Lehmann's bounds on two ¹Ag levels of Li₂H₂⁶⁺ (square, R = 2 bohr)

Two electrons move in the continuum around fixed nuclei: Li(1), H(1), Li(2) and H(2) go round a square of side R, where R = 2. In atomic units Ĥ = h₁ + h₂ + 1/r₁₂, with h = −∇²/2 − 3/r_Li(1) − 1/r_H(1) − 3/r_Li(2) − 1/r_H(2). Energies omit the nuclear repulsion, 4·3/2 + 1/2.828 + 9/2.828 ≈ 9.536. The point group is D2h, with Li(1) at (1.41, 0, 0), H(1) at (0, 1.41, 0), Li(2) at (−1.41, 0, 0) and H(2) at (0, −1.41, 0). In the sector ¹Ag (totally symmetric), the levels are E₀ ≤ E₁ ≤ …, with each multiplet counted once. Enclose the lowest few together.

Energy bounds are rounded outwards (lower ones and ρ down, upper ones up), and certified gaps are rounded up. The height above E₀ and its percentage come from the printed bounds.

The states of h below −1.62 are counted by the eigenvalues above 1 of its Birman–Schwinger kernel. Expanding that in 2024 Sturmians, with a bound on the rest, shows that eigenvalue number 25 is at most 0.993, so there are only 24: 6×ag + 4×b₃u + 4×b₂u + 4×b₁u + 2×b₁g + 2×b₂g + b₃g + au. Gaussian orbitals |i⟩ approximate those, and 2×b₃u + 2×ag + b₂u + b₁u + b₁g + b₂g more allow for correlation. Bounds on their residuals prove h ≥ Σ eᵢ|i⟩⟨i| − 1.62(1 − P), where P projects on all 32. These are the main ones used below, with their radius about the centre of charge, their mean inverse distance from each kind of centre (which shows where they sit) and their e:

orbital | √⟨r²⟩ | ⟨1/r_Li(1)⟩ | ⟨1/r_H(1)⟩ | e
1ag | 1.48 | 1.65 | 0.51 | −6.598
1b₃u | 1.50 | 1.69 | 0.51 | −6.564
2ag | 1.31 | 0.72 | 0.77 | −4.048
3ag | 2.2 | 0.54 | 0.58 | −2.860
2b₃u | 2.4 | 0.62 | 0.44 | −2.644
3b₃u | 2.0 | 0.69 | 0.50 | −2.596
4ag | 2.3 | 0.51 | 0.57 | −2.511

Without repulsion a configuration has its bare energy, the sum of its e. A state with an electron outside P is only known to lie above −6.598 − 1.62 = −8.218, a ceiling on every bound from these orbitals. Bazley's projection restores part of the repulsion: by Cauchy–Schwarz, 1/r₁₂ is at least the operator that is (Q r₁₂ Q)⁻¹ on a set Q of configurations and 0 elsewhere, so that replacement lowers every level.

Alone in Q, a configuration is lifted by 1/⟨r₁₂⟩, which is less than its true ⟨1/r₁₂⟩, while the others stay at their bare energies. The lowest few are:

sector | configuration | bare | ⟨r₁₂⟩ | bare + 1/⟨r₁₂⟩ | ⟨1/r₁₂⟩
¹Ag | (1ag)² | −6.598 − 6.598 = −13.196 | 1.775 | −12.63 | 1.10
¹Ag | (1b₃u)² | −6.564 − 6.564 = −13.128 | 1.785 | −12.57 | 1.13
¹Ag | 1ag 2ag | −6.598 − 4.048 = −10.646 | 1.825 | −10.10 | 0.730
¹Ag | 1ag 3ag | −6.598 − 2.860 = −9.458 | 2.411 | −9.04 | 0.557
¹Ag | 1b₃u 2b₃u | −6.564 − 2.644 = −9.208 | 2.577 | −8.82 | 0.578
¹Ag | 1b₃u 3b₃u | −6.564 − 2.596 = −9.160 | 2.181 | −8.70 | 0.718
¹Ag | 1ag 4ag | −6.598 − 2.511 = −9.109 | 2.519 | −8.71 | 0.496

That projection supplies a ρ ≤ Eₙ. Take the lowest n Ritz functions ψ of K correlated Gaussians, with upper bounds λ and residuals r = (Ĥ − λ)ψ. If their matrix of (Ĥ − x)(Ĥ − ρ) has k negative eigenvalues, then at least k levels lie between x and ρ, so Eₙ₋ₖ > x. That is Lehmann's bound. Even with half its kinetic energy, h is certified to stay above −13.9. So with T the electrons' kinetic energy and any s > 0, Ĥ + c ≥ (T + s)/2 for c = 27.8 + s/2. Dividing the product by Ĥ + c gives a weighted bound, in which (ρ + c)μ takes the place of ‖r‖² when x is near λ, for a certified μ ≥ 2⟨r|(T + s)⁻¹|r⟩. For comparison, "one by one" estimates the gap from applying that to single functions from the top down, each taking as its ρ the better of the result for the level above and Bazley's bound on it.

¹Ag has 8·9/2 (ag⊗ag) + 6·7/2 (b₃u⊗b₃u) + 5·6/2 (b₂u⊗b₂u) + 5·6/2 (b₁u⊗b₁u) + 3·4/2 (b₁g⊗b₁g) + 3·4/2 (b₂g⊗b₂g) + 1·2/2 (b₃g⊗b₃g) + 1·2/2 (au⊗au) = 101 configurations. With Q made from the lowest orbitals:

orbitals | size of Q | E₀ ≥ | E₁ ≥ | E₂ ≥
1 | 1 | −13.128 | −12.633 | −10.646
2 | 2 | −12.809 | −11.806 | −10.646
3 | 4 | −12.807 | −11.784 | −10.067
4 | 5 | −12.806 | −11.783 | −10.064
6 | 7 | −12.806 | −11.781 | −10.062
9 | 13 | −12.804 | −11.757 | −10.052
13 | 23 | −12.802 | −11.744 | −10.026
24 | 59 | −12.802 | −11.734 | −10.019
28 | 82 | −12.800 | −11.670 | −10.001
32 | 101 | −12.800 | −11.630 | −9.998

Take n = 2, ρ = −9.998, s = 10 and c = 32.8. In brackets is each Ritz value's gap to its weighted lower bound, with both rounded outwards:

K | λ₀ | λ₁ | seconds
8 | −12.715 (1.086) | −11.429 (0.919) | 0.7
16 | −12.786 (0.092) | −11.452 (0.280) | 1.6
32 | −12.7902 (0.0131) | −11.460 (0.037) | 4.1
64 | −12.7908 (0.0014) | −11.4611 (0.0038) | 13
128 | −12.790873 (0.000095) | −11.46126 (0.00031) | 48
256 | −12.790877 (0.000012) | −11.461268 (0.000046) | 180

At K = 256, the certified gaps compare with the estimates from the matrix's diagonal alone:

level | ‖r‖²/(ρ − λ) | unweighted gap | μ(ρ + c)/(ρ − λ) | weighted gap | one by one
E₀ | 0.364/2.792877 ≈ 0.13 | 0.14 | 1.31×10⁻⁶·22.802/2.792877 ≈ 1.1×10⁻⁵ | 0.000012 | 2.1×10⁻⁵
E₁ | 0.351/1.463268 ≈ 0.24 | 0.25 | 2.89×10⁻⁶·22.802/1.463268 ≈ 4.5×10⁻⁵ | 0.000046 | 4.5×10⁻⁵

level | leading configurations (uncertified) | best enclosure | height above E₀
E₀ | (1ag)² 53%, (1b₃u)² 47% | [−12.790889, −12.790877] | —
E₁ | (1b₃u)² 50%, (1ag)² 45% | [−11.461314, −11.461268] | [1.329563, 1.329621] (±0.0022%)